Ground-state bootstrap of a chain of double wells

On the whole of ℝ³, with ħ = 1, H = ½(p_x² + p_y² + p_z²) + V and
  V = −2(x² + y² + z²) + 0.5(x⁴ + y⁴ + z⁴) + 0.5x²y² + 0.5yz + x².
Bound the ground energy E₀ on both sides.

Bounds, including derived ones, are rounded outwards (lower ones down, upper ones up). Widths and growth factors come from the printed numbers.

Expanded, V = 0.5x⁴ + 0.5x²y² + 0.5y⁴ + 0.5z⁴ − x² − 2y² + 0.5yz − 2z². The ground state is invariant under x → −x and (y, z) → (−y, −z). The partial derivatives of V are
  V_x = 2x³ + xy² − 2x
  V_y = x²y + 2y³ − 4y + 0.5z
  V_z = 2z³ + 0.5y − 4z
Stationarity, ⟨[H, O]⟩ = 0, gives
  O = xp_x: ⟨p_x²⟩ = 2⟨x⁴⟩ + ⟨x²y²⟩ − 2⟨x²⟩
  O = yp_y: ⟨p_y²⟩ = ⟨x²y²⟩ + 2⟨y⁴⟩ − 4⟨y²⟩ + 0.5⟨yz⟩
  O = zp_z: ⟨p_z²⟩ = 2⟨z⁴⟩ + 0.5⟨yz⟩ − 4⟨z²⟩
  O = yp_z − zp_y: −⟨x²yz⟩ − 2⟨y³z⟩ + 2⟨yz³⟩ + 0.5⟨y²⟩ − 0.5⟨z²⟩ = 0
So E₀ = ⟨ε⟩, with ε = 1.5x⁴ + 1.5x²y² + 1.5y⁴ + 1.5z⁴ − 2x² − 4y² + yz − 4z².

Every state has ⟨O†O⟩ ≥ 0, and the ground state also has ⟨O†[H, O]⟩ ≥ 0, as O cannot lower its energy. For O = ∂_x + W, with a polynomial W, these are ⟨P⟩ ≥ 0 and ⟨N⟩ ≥ 0, where
  P = xV_x + W² − W_x, N = ½V_xx − 2WV_x + 0.5|∇W|², and likewise in the other variables.

From below:
  O = ∂_x + x: P₁ = 2x⁴ + x²y² − x² − 1
  O = ∂_y + 0.6y + 0.4z: P₂ = x²y² + 2y⁴ − 3.64y² + 0.98yz + 0.16z² − 0.6
  O = ∂_z + 0.4y + 0.5z: P₃ = 2z⁴ + 0.16y² + 0.9yz − 3.75z² − 0.5
  ε − 0.5P₁ − 0.5P₂ − 0.5P₃ = 0.5x⁴ + 0.5x²y² + 0.5y⁴ + 0.5z⁴ − 1.5x² − 2.26y² + 0.06yz − 2.205z² + 1.05
This equals −4.2 + Σ vᵀGv, where the positive pivots of G's Gaussian elimination show that it is a sum of squares:
  v = (z², y², x², 1), G = [0.5, 0, 0, −1.118; 0, 0.5, 0.25, −1.147; 0, 0.25, 0.5, −0.75; −1.118, −1.147, −0.75, 5.25], pivots ≈ 0.50, 0.50, 0.38, 0.036
  v = (z, y), G = [0.031, 0.03; 0.03, 0.034], pivots ≈ 0.031, 0.0050
Hence E₀ ≥ −4.2.

From above:
  O = ∂_x + 2.4x: N₄ = −9.6x⁴ − 4.8x²y² + 12.6x² + 0.5y² + 1.88
  O = ∂_y + 1.4y: N₅ = −2.8x²y² − 5.6y⁴ + 0.5x² + 14.2y² − 1.4yz − 1.02
  O = ∂_z + 1.3z: N₆ = −5.2z⁴ − 1.3yz + 13.4z² − 1.155
  −ε − 0.17N₄ − 0.27N₅ − 0.29N₆ = 0.132x⁴ + 0.072x²y² + 0.012y⁴ + 0.008z⁴ − 0.277x² + 0.081y² − 0.245yz + 0.114z² + 0.29075
This equals 0.1 + Σ vᵀGv:
  v = (z², y², x², 1), G = [0.008, 0, 0, −0.003; 0, 0.012, 0.036, −0.0395; 0, 0.036, 0.132, −0.1385; −0.003, −0.0395, −0.1385, 0.19075], pivots ≈ 0.0080, 0.012, 0.024, 0.043
  v = (z, y), G = [0.12, −0.1225; −0.1225, 0.16], pivots ≈ 0.12, 0.035
Hence E₀ ≤ −0.1.

Give weight 1 to x, y and z and weight 2 to each momentum. Both conditions, for all O up to a total weight, and stationarity, for products of two such O, form a semidefinite program in the moments. Its least and greatest ⟨H⟩ bound E₀, and its duals are checked exactly. The width between the bounds is relative to the zero-point energy, E₀ − min V ≈ 3.27.

constraints | free moments | lower | upper | width | seconds
⟨V⟩ with position moments only | 13 | −5.0626 | none | — | 0.02
weight 2, without ⟨O†[H, O]⟩ ≥ 0 | 12 | −4.13 | none | — | 0.02
weight 2 (13 operators) | 12 | −4.13 | −0.30 | 1.2 | 0.04
weight 3 (32 operators) | 32 | −2.01 | −0.47 | 0.47 | 0.1
weight 4 (71 operators) | 65 | −1.809 | −1.14 | 0.20 | 0.7
weight 5 (140 operators) | 129 | −1.79270 | −1.739 | 0.016 | 7
weight 6 (259 operators) | 225 | −1.791922 | −1.775 | 0.0052 | 85

Trial states give E₀ ≤ −1.755 (Hartree product) and E₀ ≤ −1.791846 (24 oscillator states a variable). The bootstrap's upper bound passes the first at weight 6.

With constraints left out at weight 4, each bound's distance from the opposite end of the best interval, [−1.791922, −1.791846], grows by the factor in brackets:

restriction | lower | upper
momenta appear in no product | −2.33 (×31) | −0.34 (×2.2)
no product of two momenta | −1.851 (×3.4) | −1.02 (×1.2)
no O above weight 2 mixes variables | −1.859 (×3.9) | −0.77 (×1.6)
⟨O†[H, O]⟩ ≥ 0 only to weight 3, stationarity kept | −2.01 (×13) | −0.47 (×2.0)
no O of weight 4 acts on x | −1.820 (×1.6) | −0.91 (×1.4)

The same constraints bound other means. The further columns are uncertified.

mean of | certified at weight 4 | a loose optimum at weight 2, without ⟨O†[H, O]⟩ ≥ 0 | Hartree product state
x² | [0.394, 0.456] | 0.4954 | 0.39
y² | [1.11, 1.67] | 2.03 | 1.64
z² | [1.20, 1.86] | 2.24 | 1.82
x²y² | [0.43, 0.62] | 1.00 | 0.64
yz | [−1.6, −0.08] | −1.64 | −1.48
x²z² | [0.50, 0.76] | 1.11 | 0.71
x⁴ | [0.42, 0.55] | 0.2454 | 0.40
p_x² | [0.598, 0.664] | 0.50 | 0.66

The loose optimum has ⟨x⁴⟩/⟨x²⟩² = 1.00, as if |x| took a single value, while the true ratio is in [2.0, 3.6]. The covariance of x² and y² is in [−0.34, 0.19], which leaves its sign open. The variance of y is at least 1.11, so the dipole sum rule makes its polarizability at least 4 × 1.11² ≥ 4.928.